Frustrating spins 1 on a square pyramid

All 5 sites have spin s = 1. H = Σ J Sᵢ·Sⱼ over 8 bonds:
J = 3 on 1–5, 3–5
J = 2 on 1–2, 1–4, 2–3, 3–4
J = x on 2–5, 4–5
As x rises from 0, bound the first point x* at which the ground state's total spin changes.

Bounds are rounded outwards (lower ones down, upper ones up), and the intercepts and slopes of the states' lines are rounded up. Percentages come from the printed bounds.

Write H = A + xB. For x ≤ 0, Lieb–Mattis applies to the sublattices {1,3} and {2,4,5}, of spins 2×1 = 2 and 3×1 = 3, so S = 1. Let E be the lowest energy with S = 1, and F that of the other 5 sectors. Certified diagonalization (<0.1 s) gives, at x = 0:
S | multiplets | energy ≥ | slope ⟨B⟩ ≤
0 | 6 | −15.001 | 1.001
1 | 15 | −18.747 | 1.970
2 | 15 | −14.215 | 1.914
3 | 10 | −7.344 | 1.853
4 | 4 | 1.999 | 1.858
The one sector left out has energy ≥ 13.999.

Split B into solvable pieces, with S(…) summing spins:
  S₅·S(2,4) ≥ −1×(2 + 1) = −3
So B ≥ −3. By Weyl, F ≥ −15.001 − 3x while E's state at x = 0 gives E ≤ −18.746 + 1.97x, so x* ≥ 3.745/4.97 ≥ 0.753.

E and F are concave, so they lie above their chords and below their states' lines ⟨A⟩ + x⟨B⟩. The spin holds while one of E's lines is under F's chords, and has changed once one of F's lines is under E's chords. A coarse scan first finds the spin changed at x = 3, so start there.
x = 3: E ≥ −15.001 with line −10.499 − 1.499x, and F ≥ −16.001 (S = 0) with line −12.999 − 0.999x.
  −18.746 + 1.97x minus F's chord is −3.745 at 0 and 3.165 at 3, so x* ≥ 3×3.745/6.91 ≥ 1.62.
  −12.999 − 0.999x minus E's chord is 5.748 at 0 and −0.995 at 3, so x* ≤ 3×5.748/6.743 ≤ 2.56.
x = 2: E ≥ −15.001 with line −17.999 + 1.501x, and F ≥ −15.001 (S = 0) with line −12.999 − 0.999x.
  −17.999 + 1.501x minus F's chord is −2.998 at 0 and 0.004 at 2, so x* ≥ 2×2.998/3.002 ≥ 1.9973.
  −12.999 − 0.999x minus E's chord is 0.004 at 2 and −0.995 at 3, so x* ≤ 2 + 1×0.004/0.999 ≤ 2.0041.
x = 1.999: E ≥ −15.0016 with line −18.0026 + 1.5014x, and F ≥ −14.9991 (S = 0) with line −12.9999 − 0.9999x.
  [0, 1.999] is safe: at worst, at 1.999, −15.001 < −15.000.
  −18.0026 + 1.5014x minus F's chord is −0.0022014 at 1.999 and 0.0012 at 2, so x* ≥ 1.999 + 0.001×0.0022014/0.0034014 ≥ 1.9996.
  −12.9999 − 0.9999x minus E's chord is 0.0013 at 2 and −0.9986 at 3, so x* ≤ 2 + 1×0.0013/0.9999 ≤ 2.0014.

So 1.9996 ≤ x* ≤ 2.0014. The width is 0.090% of the lower end, and Weyl's bound reached 38% of that end. To first order in x, S = 0 would cross at (−15.001 + 18.747)/(1.97 − 1.001) ≈ 3.87. Classical spins start to cant near 1.71. Further diagonalization finds a ground state with S = 0 at x = 2.01 and 3; S = 1 at x = 4, 6, 10 and 20.